Twelve impenetrable particles of unequal masses

Point particles of masses 1, 4, 4, 1, 6, 6, 4, 2, 1, 1, 6 and 3 keep that order in a hard box of length 1. H = −Σ(1/mᵢ)∂ᵢ², and ψ vanishes at every contact, so this is a billiard in a 12-simplex. Bound its ground energy E, in units of π².

Bounds are rounded outwards (lower ones down, upper ones up). Percentages come from the printed bounds.

Equal masses m are free fermions with E = 650/m, and adding mass lowers E, so 325/3 ≤ E ≤ 650.

Let s₀, …, s₁₂ be the gaps. Their product φ is positive, and its local energy Hφ/φ, whose minimum is a lower bound (Barta), is 2/(s₀s₁) + 1/(2s₁s₂) + 1/(2s₂s₃) + 2/(s₃s₄) + 1/(3s₄s₅) + 1/(3s₅s₆) + 1/(2s₆s₇) + 1/(s₇s₈) + 2/(s₈s₉) + 2/(s₉s₁₀) + 1/(3s₁₀s₁₁) + 2/(3s₁₁s₁₂). Apply AM–GM with the weights (8, 3, 3, 7, 2, 3, 3, 4, 6, 7, 2, 6)/54. The resulting monomial is least at s = (8, 11, 6, 10, 9, 5, 6, 7, 10, 13, 9, 8, 6)/108, so π²E ≥ 8×54³/(5⁵·6²⁴·7²¹·8²⁸·9¹⁸·10²⁰·11¹¹·12¹³·13¹³·18⁹)^(1/54), or E ≥ 182.2.

Dropping the kinetic energy of every (k + 1)-th particle turns it into a wall that may stand anywhere. A block between walls costs e/length², and by Hölder the blocks together cost at least (Σ∛e)³. Unequal blocks are triangles and tetrahedra, certified by finite elements. Their e and all cube roots are rounded down.

k | frozen particles | blocks' masses and e | cost
1 | 1, 3, 5, 7, 9, 11 | (4) 1/4; (1) 1; (6) 1/6; (2) 1/2; (1) 1; (3) 1/3 | (0.629 + 1 + 0.550 + 0.793 + 1 + 0.693)³ ≥ 101.5
1 | 2, 4, 6, 8, 10, 12 | (1) 1; (4) 1/4; (6) 1/6; (4) 1/4; (1) 1; (6) 1/6 | (1 + 0.629 + 0.550 + 0.629 + 1 + 0.550)³ ≥ 82.76
2 | 1, 4, 7, 10 | (4, 4) 5/4; (6, 6) 5/6; (2, 1) 3.643; (6, 3) 1.214 | (1.077 + 0.941 + 1.538 + 1.066)³ ≥ 98.73
2 | 2, 5, 8, 11 | (1) 1; (4, 1) 2.812; (6, 4) 1.031; (1, 1) 5; (3) 1/3 | (1 + 1.411 + 1.010 + 1.709 + 0.693)³ ≥ 197.4
2 | 3, 6, 9, 12 | (1, 4) 2.812; (1, 6) 2.475; (4, 2) 1.821; (1, 6) 2.475 | (1.411 + 1.352 + 1.221 + 1.352)³ ≥ 151.9
3 | 1, 5, 9 | (4, 4, 1) 6.327; (6, 4, 2) 4.058; (1, 6, 3) 6.416 | (1.849 + 1.595 + 1.858)³ ≥ 149.0
3 | 2, 6, 10 | (1) 1; (4, 1, 6) 5.466; (4, 2, 1) 7.518; (6, 3) 1.214 | (1 + 1.761 + 1.958 + 1.066)³ ≥ 193.6
3 | 3, 7, 11 | (1, 4) 2.812; (1, 6, 6) 5.220; (2, 1, 1) 11.25; (3) 1/3 | (1.411 + 1.734 + 2.240 + 0.693)³ ≥ 224.5
3 | 4, 8, 12 | (1, 4, 4) 6.327; (6, 6, 4) 2.713; (1, 1, 6) 8.718 | (1.849 + 1.394 + 2.058)³ ≥ 148.9

Each particle moves in k of its k + 1 rows, so E ≥ 101.5 + 82.76 ≥ 184.2, E ≥ (98.73 + 197.4 + 151.9)/2 ≥ 224.0 and E ≥ (149.0 + 193.6 + 224.5 + 148.9)/3 ≥ 238.6. From above, try Πsᵃ, with a power a for each gap.

gap | adjacent Σ1/m | a | Σ(1/m)/(2a − 1) | mean s
s₀ | 1 | 3/2 | 1/2 | 4/53 = 0.075
s₁ | 1 + 1/4 = 5/4 | 7/4 | 1/2 | 4.5/53 = 0.085
s₂ | 1/4 + 1/4 = 1/2 | 5/4 | 1/3 | 3.5/53 = 0.066
s₃ | 1/4 + 1 = 5/4 | 7/4 | 1/2 | 4.5/53 = 0.085
s₄ | 1 + 1/6 = 7/6 | 7/4 | 7/15 | 4.5/53 = 0.085
s₅ | 1/6 + 1/6 = 1/3 | 5/4 | 2/9 | 3.5/53 = 0.066
s₆ | 1/6 + 1/4 = 5/12 | 5/4 | 5/18 | 3.5/53 = 0.066
s₇ | 1/4 + 1/2 = 3/4 | 3/2 | 3/8 | 4/53 = 0.075
s₈ | 1/2 + 1 = 3/2 | 7/4 | 3/5 | 4.5/53 = 0.085
s₉ | 1 + 1 = 2 | 2 | 2/3 | 5/53 = 0.094
s₁₀ | 1 + 1/6 = 7/6 | 7/4 | 7/15 | 4.5/53 = 0.085
s₁₁ | 1/6 + 1/3 = 1/2 | 5/4 | 1/3 | 3.5/53 = 0.066
s₁₂ | 1/3 | 5/4 | 2/9 | 3.5/53 = 0.066

With Σ(2a + 1) = 53 and the fourth column's sum, Dirichlet's integral gives π²E ≤ 52×51×(1967/360)/4. A polynomial factor improves on it:

degree | terms | E ≤ | excess over 238.6 | time
0 | 1 | 367.1 | 54% | 10 ms
1 | 13 | 359.2 | 51% | 10 ms
2 | 91 | 332.8 | 39% | 30 ms
3 | 455 | 323.7 | 36% | 0.8 s

So 238.6 ≤ E ≤ 323.7, where the lower bound is that of k = 3. The last trial state has the mean gaps (0.079, 0.086, 0.065, 0.086, 0.085, 0.058, 0.062, 0.075, 0.093, 0.103, 0.087, 0.064, 0.057).